Magnetization steps of spins 1 on a 14-site fragment of the face-centred cubic lattice

All 14 sites have spin s = 1. H = Σ J Sᵢ·Sⱼ over 31 bonds:
J = 1 on the path 1–2–…–14, 1–3, 1–4, 2–4, 3–5, 3–6, 4–6, 5–7, 5–8, 6–8, 7–9, 7–10, 8–10, 9–11, 9–12, 10–12, 11–13, 11–14, 12–14
Bound the lowest energy E(S) of each total spin. With M the total Sᶻ, which M are provably the ground state's in H − hM?

Bounds on E(S) are rounded outwards (lower ones down, upper ones up), and the largest ε is rounded up. Gaps, steps and percentages come from the printed numbers.

The polarized state has E(14) = 31×1 = 31. A magnon Σ uᵢS⁻ᵢ lowers this by ε if εuᵢ = Σⱼ J sⱼ(uᵢ − uⱼ). Here Σⱼ J sⱼ is 3 on {1,2,13,14} and 5 on {3…12}, which leads to ε(ε − 4)²(ε − 6)⁵(ε³ − 10ε² + 24ε − 8)(ε³ − 14ε² + 56ε − 56) = 0. The largest ε is the top root of ε³ − 14ε² + 56ε − 56, just under 7.6039. With each spin split into 2s spins 1/2, magnons are bosons whose hard cores and SᶻSᶻ repulsion (J > 0) only raise the energy, so E(14 − k) ≥ 31 − 7.6039k, and ε is the saturation field.

For S = 2, split H − (25/23)M into solvable pieces, whose minima add up to a lower bound. S(A) sums the spins on the sites A, and a ⊗ b → c gives the sizes of two spins and of their sum. M′ is a piece's own M:
  (5/46) S₁·S₂ − (5/23)M′ is least at 1 ⊗ 1 → 1: (5/46)×(−1) − (5/23)×1 = −15/46; likewise S₁₃·S₁₄
  (2/23) S₅·S₆ − (4/23)M′ is least at 1 ⊗ 1 → 1: (2/23)×(−1) − (4/23)×1 = −6/23; likewise S₉·S₁₀
  (5/92) S(1,2,3)² − (5/46)M′ is least at spin 0: (5/92)×0 − (5/46)×0 = 0; likewise S(1,2,4)², S(11,13,14)² and S(12,13,14)²
  (1/46) S(5,6,7)² − (1/23)M′ is least at spin 0: (1/46)×0 − (1/23)×0 = 0; likewise S(5,6,8)², S(7,9,10)² and S(8,9,10)²
  (31/92) S(1,2,3,4)² − (15/23)M′ is least at spin 0: (31/92)×0 − (15/23)×0 = 0; likewise S(11,12,13,14)²
  (15/92) S(3,4,5,6)² − (15/46)M′ is least at spin 0: (15/92)×0 − (15/46)×0 = 0; likewise S(9,10,11,12)²
  (1/4) S(5,6,7,8)² − (1/2)M′ is least at spin 0: (1/4)×0 − (1/2)×0 = 0; likewise S(7,8,9,10)²
  (5/23) S(3,4)·S(1,2,5,6) is least at 2 ⊗ 4 → 2: (5/23)×(−10) = −50/23; likewise S(11,12)·S(9,10,13,14)
  (21/46) S(5,6)·S(3,4,7,8) is least at 2 ⊗ 4 → 2: (21/46)×(−10) = −105/23; likewise S(9,10)·S(7,8,11,12)
Bonds in several pieces get their full J: 31/46 + 3×5/46 = 1 on 1–2; 31/46 + 5/23 + 5/46 = 1 on 1–3; 31/46 + 15/46 = 1 on 3–4; 21/46 + 15/46 + 5/23 = 1 on 3–5; 1/2 + 15/46 + 2/23 + 2×1/23 = 1 on 5–6; 1/2 + 21/46 + 1/23 = 1 on 5–7; 2×1/2 = 1 on 7–8 (and bonds equivalent by symmetry). The pieces' fields total 15/23 + 5/23 + 2×5/46 = 25/23 on 1, 2, 13, 14; 15/23 + 15/46 + 5/46 = 25/23 on 3, 4, 11, 12; 1/2 + 15/46 + 4/23 + 2×1/23 = 25/23 on 5, 6, 9, 10; 2×1/2 + 2×1/23 = 25/23 on 7, 8. Subtract the squares' s(s+1) terms, 318/23. The sum is −2×15/46 − 2×6/23 − 2×50/23 − 2×105/23 − 318/23 = −655/23, so at M = S, E(S) ≥ −655/23 + (25/23)S.

A moment bound minimizes ⟨H⟩ requiring only ⟨O†O⟩ ≥ 0 for spin polynomials O of a given degree (at degree 3, scalars and vectors on connected sites), and that S² acts as S(S+1) in the moments used. From degree 2 it also uses two facts about a sector's lowest state: ⟨[H, Sᵢ·Sⱼ×Sₖ]⟩ = 0, and ⟨[O, [H, O]]⟩ ≥ 0 for O = Σ c Sᵢ·Sⱼ. At S = 2 the sizes are 16 (<0.1 s), 317 (0.2 s) and 1046 (1 s) moments. Certified bounds on E(S), with the pieces retuned for each S:
S | multiplets | magnons ≥ | pieces ≥ | degree 1 ≥ | degree 2 ≥ | degree 3 ≥ | trial ≤
13 | 13 | 23.396 | 23.222 | 7.504 | 23.260 | 23.396 | 23.397
12 | 91 | 15.792 | 15.500 | 1.061 | 16.219 | 16.421 | 16.444
11 | 441 | 8.188 | 9.000 | −4.826 | 9.819 | 10.063 | 10.107
10 | 1638 | 0.584 | 3.000 | −10.168 | 4.027 | 4.296 | 4.355
9 | 4914 | −7.020 | −3.000 | −14.975 | −1.182 | −0.901 | −0.828
8 | 12,285 | −14.624 | −8.572 | −19.255 | −5.822 | −5.538 | −5.456
7 | 26,091 | −22.228 | −13.000 | −23.019 | −9.907 | −9.629 | −9.542
6 | 47,619 | −29.832 | −17.000 | −26.275 | −13.445 | −13.184 | −13.096
5 | 75,075 | −37.436 | −20.364 | −29.034 | −16.445 | −16.211 | −16.126
4 | 102,102 | −45.039 | −23.091 | −31.308 | −18.911 | −18.718 | −18.642
3 | 118,482 | −52.643 | −25.000 | −33.108 | −20.849 | −20.708 | −20.650
2 | 113,841 | −60.247 | −26.305 | −33.965 | −22.230 | −22.167 | −22.154
1 | 83,097 | −67.851 | −27.000 | −33.501 | −22.449 | −22.159 | −22.055
0 | 30,537 | −75.455 | −27.000 | −32.001 | −22.121 | −22.051 | −22.047

Relative to the spectrum's width, about 31 + 22.154 = 53.154, the worst gaps to the trial energies are 100% for magnons (at S = 0), 9.3% for pieces (at S = 0), 30% for degree 1 (at S = 13), 0.74% for degree 2 (at S = 1) and 0.20% for degree 3 (at S = 1).

M = S is lowest wherever its trial energy − hS is below the lower bound − hS′ of every other spin S′. That proves these steps below saturation:
  M = 2 between h = −22.154 + 22.159 = 0.005 and −20.708 + 22.154 = 1.446
  M = 3 between h = −20.65 + 22.167 = 1.517 and −18.718 + 20.65 = 1.932
  M = 4 between h = −18.642 + 20.708 = 2.066 and −16.211 + 18.642 = 2.431
  M = 5 between h = −16.126 + 18.718 = 2.592 and −13.184 + 16.126 = 2.942
  M = 6 between h = −13.096 + 16.211 = 3.115 and −9.629 + 13.096 = 3.467
  M = 7 between h = −9.542 + 13.184 = 3.642 and −5.538 + 9.542 = 4.004
  M = 8 between h = −5.456 + 9.629 = 4.173 and −0.901 + 5.456 = 4.555
  M = 9 between h = −0.828 + 5.538 = 4.71 and 4.296 + 0.828 = 5.124
  M = 10 between h = 4.355 + 0.901 = 5.256 and 10.063 − 4.355 = 5.708
  M = 11 between h = 10.107 − 4.296 = 5.811 and 16.421 − 10.107 = 6.314
  M = 12 between h = 16.444 − 10.063 = 6.381 and 23.396 − 16.444 = 6.952
  M = 13 between h = 23.397 − 16.421 = 6.976 and 31 − 23.397 = 7.603
The widest of these, at 1/7 of the full M, spans 19% of the saturation field. With the upper and lower bounds swapped, the same test shows that S = 0 is never lowest at any h ≥ 0. The table leaves M = 1 undecided.